A static Holstein distortion of the t–J model on the frustrated diamond chain at n = 1/3

Spin-½ electrons move on an infinite one-dimensional lattice with sites A, B, C, D, E and F in each cell, and the operators c are projected so that no site is doubly occupied. Each cell's bonds, with the far end's cell offset in brackets, are of two types:
  α (sides): A–B, A–C, B–D, C–D, D–E, D–F, E–A(1), F–A(1), with t = 1
  β (short diagonals): B–C, E–F, with t = −1
Coordination numbers are 4 for A and D, and 3 for B, C, E and F.

  H = Σ_bonds [−t T_ij + J(S_i·S_j − (1/4) n_i n_j)],

with T_ij = Σ_σ (c†_iσ c_jσ + h.c.), n_i = n_i↑ + n_i↓ and S_i the spin at i. Here J = 0.5. There are n = 1/3 electrons per site, or 2 per cell, and e is the ground-state energy per site. A static distortion adds u n_i to H on B and C, and subtracts it on E and F, at an elastic cost Ku² per site, with |u| ≤ 4. For which K does the minimum of Φ = e(u) + Ku² provably lie at u ≠ 0, and where?

Bounds on e, Φ and |u| are rounded outwards (lower ones down, upper ones up), and the limits on K down; a tiny safety margin can shift even round values. Gaps come from the printed numbers.

Lower bounds come from Anderson's argument. In a symmetry-averaged state equivalent terms have equal means, so one cell of H − μ Σ n_i has the same mean as any cluster operator h with the same total coefficient for each type of term. That mean is at least the lowest level of h over all particle numbers. The equivalent sites are A ~ D and B ~ C ~ E ~ F. At u ≠ 0 only the symmetries that keep the distortion count, so some types split. The coefficients are optimized on the sites B0 C0 D0 E0 F0, and then on A0 B0 C0 D0 E0 F0 A1 B1 C1 D1, in 2 s a point. Sites are named by position, so B1 is site B of cell 1. Upper bounds are from matrix-product states of bond dimension up to 56. The gap between the two is given relative to the energy 0.5743 that the undistorted trial state gains over uncorrelated sites, filled at random. At u = 0 these have energy −0.0231.

At u = 0, with sites numbered from 1 as listed, the coefficients on five sites, at μ = −1, round to
  h = −8(T_13 + T_23 + T_34 + T_35)/4 + 2(T_12 + T_45)/2 + 4(S_1·S_3 + S_2·S_3 + S_3·S_4 + S_3·S_5)/4 + (S_1·S_2 + S_4·S_5)/2 − (n_1 n_3 + n_2 n_3 + n_3 n_4 + n_3 n_5)/4 − 0.25(n_1 n_2 + n_4 n_5)/2 + 2 n_3 + 4(n_1 + n_2 + n_4 + n_5)/4.
With 0, 1, 2, … electrons the lowest levels are about 0.00, −2.000, −2.000, −2.000, −0.82, 3.50. The proved minimum gives e ≥ [−2.0001 − 1 × 2]/6 ≥ −0.6667.

At u = 2, the coefficients on five sites, at μ = −2.91, round to
  h = −4(T_13 + T_23)/2 − 4(T_34 + T_35)/2 + T_12 + T_45 + 2(S_1·S_3 + S_2·S_3)/2 + 2(S_3·S_4 + S_3·S_5)/2 + 0.5 S_1·S_2 + 0.5 S_4·S_5 − 0.5(n_1 n_3 + n_2 n_3)/2 − 0.5(n_3 n_4 + n_3 n_5)/2 − 0.125 n_1 n_2 − 0.125 n_4 n_5 + 9.82(n_1 + n_2)/2 + 1.82(n_4 + n_5)/2 + 5.82 n_3.
The levels are about 0.00, −0.090, −0.086, 3.46, 7.41, 14.96. The proved minimum gives e ≥ [−0.0901 − 2.91 × 2]/6 ≥ −0.9851. A separate certificate, not shown, has less rounded coefficients, and its own minimum over all particle numbers gives −0.9846.

The table's other lower bounds, including all those on 10 sites, come from separate certificates that are not shown. Unless stated otherwise, what follows uses the better lower bound in each row.
u | lower bound, 5 sites | lower bound, 10 sites | upper bound | gap
0 | −0.6667 | −0.6128 | −0.5974 | 2.7%
0.25 | −0.6893 | −0.6232 | – | –
0.5 | −0.7155 | −0.6490 | −0.6410 | 1.4%
1 | −0.7810 | −0.7280 | −0.7244 | 0.63%
1.5 | −0.8653 | −0.8357 | −0.8342 | 0.26%
2 | −0.9846 | −0.9620 | −0.9613 | 0.12%
2.5 | −1.1226 | −1.0996 | −1.0992 | 0.070%
3 | −1.2660 | −1.2443 | −1.2441 | 0.035%
4 | −1.5642 | −1.5466 | – | –

The lattice distorts if some trial state has Φ below the lower bound at u = 0:
  u = 0.5: (−0.6128 + 0.6410)/0.5² proves it for K < 0.112
  u = 1: (−0.6128 + 0.7244)/1² proves it for K < 0.111
  u = 1.5: (−0.6128 + 0.8342)/1.5² proves it for K < 0.098
  u = 2: (−0.6128 + 0.9613)/2² proves it for K < 0.087
  u = 2.5: (−0.6128 + 1.0992)/2.5² proves it for K < 0.077
  u = 3: (−0.6128 + 1.2441)/3² proves it for K < 0.070
So u ≠ 0 for every K < 0.112. The bound from five sites would reach K < 0.074. If the trial energy at u = 0 were exact, the limit would be 0.174.

A symmetry reverses u, and e is concave in u since H is linear in it. So between grid points e lies above the chords of the lower bounds. At K = 0.09 the best trial state has Φ ≤ −0.7244 + 0.09 × 1² ≤ −0.6344.
range of u | slope of the chord | Φ is at least | verdict
0 to 0.25 | −0.0416 | −0.6177 | excluded
0.25 to 0.5 | −0.1032 | −0.6265 | excluded
0.5 to 1 | −0.158 | −0.6394 | possible
1 to 1.5 | −0.2154 | −0.6415 | possible
1.5 to 2 | −0.2526 | −0.6332 | excluded
2 to 2.5 | −0.2752 | −0.6020 | excluded
2.5 to 3 | −0.2894 | −0.5371 | excluded
3 to 4 | −0.3023 | −0.4343 | excluded
Solving for the crossings, and rounding outwards, leaves 0.64 ≤ |u| ≤ 1.48.

At K = 0.062, u = 2 gives Φ ≤ −0.7133, which leaves 1.92 ≤ |u| ≤ 2.47. At K = 0.2, u = 0 gives Φ ≤ −0.5974, which leaves |u| ≤ 0.54. At K = 0.6, u = 0 gives Φ ≤ −0.5974, which leaves |u| ≤ 0.2.